A renormalized lower bound for the XY chain in a transverse field

Each site n ∈ ℤ has a spin ½, with Pauli matrices Xₙ, Yₙ, Zₙ, and

H = Σₙ [−XₙXₙ₊₁ − 0.5 (YₙYₙ₊₁ + Zₙ)].

Bound the ground-state energy per site, e, by consistent marginals that a matrix-product tensor compresses.

Bounds are rounded outwards (lower ones down, upper ones up). Gaps come from the printed numbers.

Take the matrix-product state with A(↑) = [[10, −3], [3, 3]] and A(↓) = [[8, 3], [−3, −1]]. On the entries 11, 12, 22 of a symmetric M, its transfer map M → ΣAMAᵀ is [[164, −12, 18], [6, 4, −12], [18, 24, 10]], with leading eigenvalue 165.82. Contracting with the left and right fixed points [[0.893, −0.025], [−0.025, 0.107]] and [[0.893, 0.025], [0.025, 0.107]] (shown rounded) gives ⟨XₙXₙ₊₁⟩ = 0.9111, ⟨YₙYₙ₊₁⟩ = 0.2226 and ⟨Zₙ⟩ = 0.1789, so e ≤ −1.1118. Bond dimension χ = 16 gives e ≤ −1.113681. The best product state found has −1.062500, which puts the correlation energy at about 0.051181. Gaps to −1.113681, in brackets below, are fractions of that.

Minimizing the energy over density matrices of a window whose left and right marginals agree gives e ≥ −1.50001 on 2 sites (755%), −1.216 on 3 (200%), −1.140 on 4 (51%), −1.139 on 5 (49%), −1.1217 on 6 (16%), −1.1188 on 7 (10%) and −1.1176 on 8 (7.7%), the last in 7 s.

Beyond six sites, keep only ω = (1⊗W⊗1)ρ(1⊗W⊗1)ᵀ, of side 4χ², where W sends the inner spins to the product of their matrices: ↑↑ → [[91, −39], [39, 0]], ↑↓ → [[89, 33], [15, 6]], ↓↑ → [[89, −15], [−33, 6]], ↓↓ → [[55, 21], [−21, −8]], and so on. If R and L multiply in one more spin's matrix on the right and on the left, the next length's ω′ ⪰ 0 has tr_right ω′ = (1⊗R)ω(1⊗R)ᵀ and tr_left ω′ = (L⊗1)ω(L⊗1)ᵀ. The state is also averaged over the rotation by π about z, which the six-site ρ must respect. The true state meets all these conditions whatever the tensor, so each entry below is a lower bound on e. A column ends when it stalls, closes the gap or grows costly.

sites | side of ρ | the tensor above | a χ = 3 tensor with energy −1.113642 | a χ = 4 tensor with energy −1.113668
8 | 256 | −1.1176 (7.7%), 0.09 s | −1.1176 (7.7%), 0.2 s | −1.1176 (7.7%), 2 s
12 | 4096 | −1.1156 (3.7%), 0.1 s | −1.11410 (0.82%), 0.8 s | −1.11405 (0.72%), 8 s
16 | 65536 | −1.1156 (3.7%), 0.2 s | −1.11387 (0.37%), 1 s | −1.11379 (0.21%), 15 s
24 | 2²⁴ | not run | −1.11383 (0.29%), 3 s | −1.113733 (0.10%), 30 s
32 | 2³² | not run | −1.11383 (0.29%), 4 s | not run

Compression leaves a gap of 0.000052 at best in this table, 75 times smaller than the 0.003919 of eight full sites. A random χ = 2 tensor gives −1.1184 (9.2%) on 12 sites. Altogether −1.113733 ≤ e ≤ −1.113681. The lower bound comes from the table's entry for 24 sites and χ = 4, and the upper from the state with χ = 16, by separate certificates that are not printed.

uncertified mean | optimum on 24 sites, χ = 4 | a trial state of large χ
XₙXₙ₊₁ | 0.8940 | 0.8943
YₙYₙ₊₁ | 0.2372 | 0.2364
Zₙ | 0.2023 | 0.2023